Temple's bound with a proved gap for a C₈H₆ dianion with one triangle and one square in the Hubbard model

The neutral parent is C₈H₆, with the SMILES C=C1C=C1C1=CC=C1. Its eight carbons, numbered in that order, have one π orbital each, and the nine bonds are 1–2–…–8, 2–4 and 5–8. The Hamiltonian is H = −t Σ hᵢⱼ + U Σ nᵢ↑nᵢ↓, where hᵢⱼ = Σσ (c†ᵢσ cⱼσ + h.c.) hops along a bond. Here t = 1 and U = 0.5, so energies are in units of t.

With 10 π electrons and total spin 0, this finite lattice model has 1,176 multiplets, with energies E₀ ≤ E₁ ≤ …. We bound E₀ from both sides, using only products of the Hamiltonian with vectors.

Bounds are rounded outwards: lower ones (including Temple's ρ) down, and upper ones (the mean energies) up. Differences and percentages come from the printed numbers.

Temple's inequality says that a state with mean energy m and variance σ² gives E₀ ≥ m − σ²/(ρ − m), provided that m < ρ ≤ E₁. It follows from ⟨(H − E₀)(H − ρ)⟩ ≥ 0. A Ritz value for E₁ is an upper bound, so it can't serve as ρ. But the repulsion is positive, so no level Eⱼ falls as U grows, and at U = 0 all are known. The Hückel levels are −2.4468, −1.8707, −0.4804, 0 (twice), 1.1193, 1.4756 and 2.2029. Listing their occupations from the lowest up, the free singlets begin:

level | occupations | energy
E₀ | 22222 | −9.5958
E₁–E₂ | 222211, 222121 | −8.4765
E₃–E₄ | 2222101, 2221201 | −8.1202
E₅ | 221221 | −7.9961
E₆ | 2212201 | −7.6398
E₇–E₈ | 22221001, 22212001 | −7.3929
E₉–E₁₁ | 222202, 222112, 222022 | −7.3572
E₁₂–E₁₅ | 2222011, 2221111, 2220211 | −7.0009

The free E₁ gives ρ = −8.477, but at U = 0.5 the best trial state has m = −8.003912, which is above it. So start from E₁₂ ≥ −7.001 and raise U in steps, with the start and the steps planned from the numerical low spectrum up to the final U. Eⱼ ≥ x means that at most j levels lie below x, so finding i of them in a window under x leaves at most j − i below the window, there and at all larger U. Residuals verify each value to 10⁻⁴ (0.01 s in all, without the planning).

U | known | eigenvalues found below that | conclusion
0.1 | E₁₂ ≥ −7.001 | −7.0057, −7.0283, −7.0526, −7.0580, −7.0621 | E₇ ≥ −7.063
0.15 | E₇ ≥ −7.063 | −7.1452 | E₆ ≥ −7.146
0.25 | E₆ ≥ −7.146 | −7.1988, −7.3211, −7.3605 | E₃ ≥ −7.361
0.3 | E₃ ≥ −7.361 | −7.5075, −7.5641 | E₁ ≥ −7.565

So ρ = −7.565 is valid at U = 0.5, whereas such a chain from E₆ or E₇ is estimated to end near −7.87 or −7.72. The trial states are Lanczos vectors grown from the free ground singlet, which has Σ⟨nᵢ↑nᵢ↓⟩ = 0.564 + 0.204 + 0.274 + 0.199 + 0.450 + 2×0.560 + 0.437 = 3.248, and so m ≈ −9.5958 + 0.5×3.248. The tridiagonal matrix begins with −7.97, −2.56, −2.36, −0.95, 2.24 on its diagonal and 0.38, 2.10, 2.45, 4.09 beside it. Lehmann's bound is Temple's for the vector of the same Krylov space that makes it highest. Widths are shares of the 0.0319 that m gains in all.

Lanczos steps | m ≥ E₀ | σ² | ρ − m | Temple | width | Lehmann | width
0 | −7.972 | 0.1415 | 0.407 | −8.32 | 1091% | −8.32 | 1091%
1 | −7.998 | 0.0209 | 0.433 | −8.047 | 154% | −8.040 | 132%
2 | −8.0024 | 0.00536 | 0.4374 | −8.015 | 39% | −8.0117 | 29%
3 | −8.00334 | 0.00266 | 0.43834 | −8.0095 | 19% | −8.0069 | 11%
4 | −8.0037 | 0.000830 | 0.4387 | −8.0056 | 6.0% | −8.0049 | 3.8%
6 | −8.00387 | 0.000155 | 0.43887 | −8.00423 | 1.1% | −8.00407 | 0.63%
8 | −8.003906 | 0.000029 | 0.438906 | −8.003973 | 0.21% | −8.003942 | 0.11%
10 | −8.003912 | 0.0000036 | 0.438912 | −8.003921 | 0.028% | −8.003918 | 0.019%

Taking E₀ ≈ −8.003912, after no steps the upper bound is off by 0.032 and Temple's by 0.32. The inequality allows the admixed states to sit at ρ, 0.439 above E₀, while their typical excitation energy σ²/(m − E₀) is 0.1415/0.032 ≈ 4.4. The numerical E₁ ≈ −6.970 in place of ρ would narrow Temple's last bracket by a factor of 2.36. Temple's last bound is −8.003921, and Lehmann's best gives −8.003918 ≤ E₀ ≤ −8.003912. This singlet is nondegenerate, with the next at least 0.438912 higher.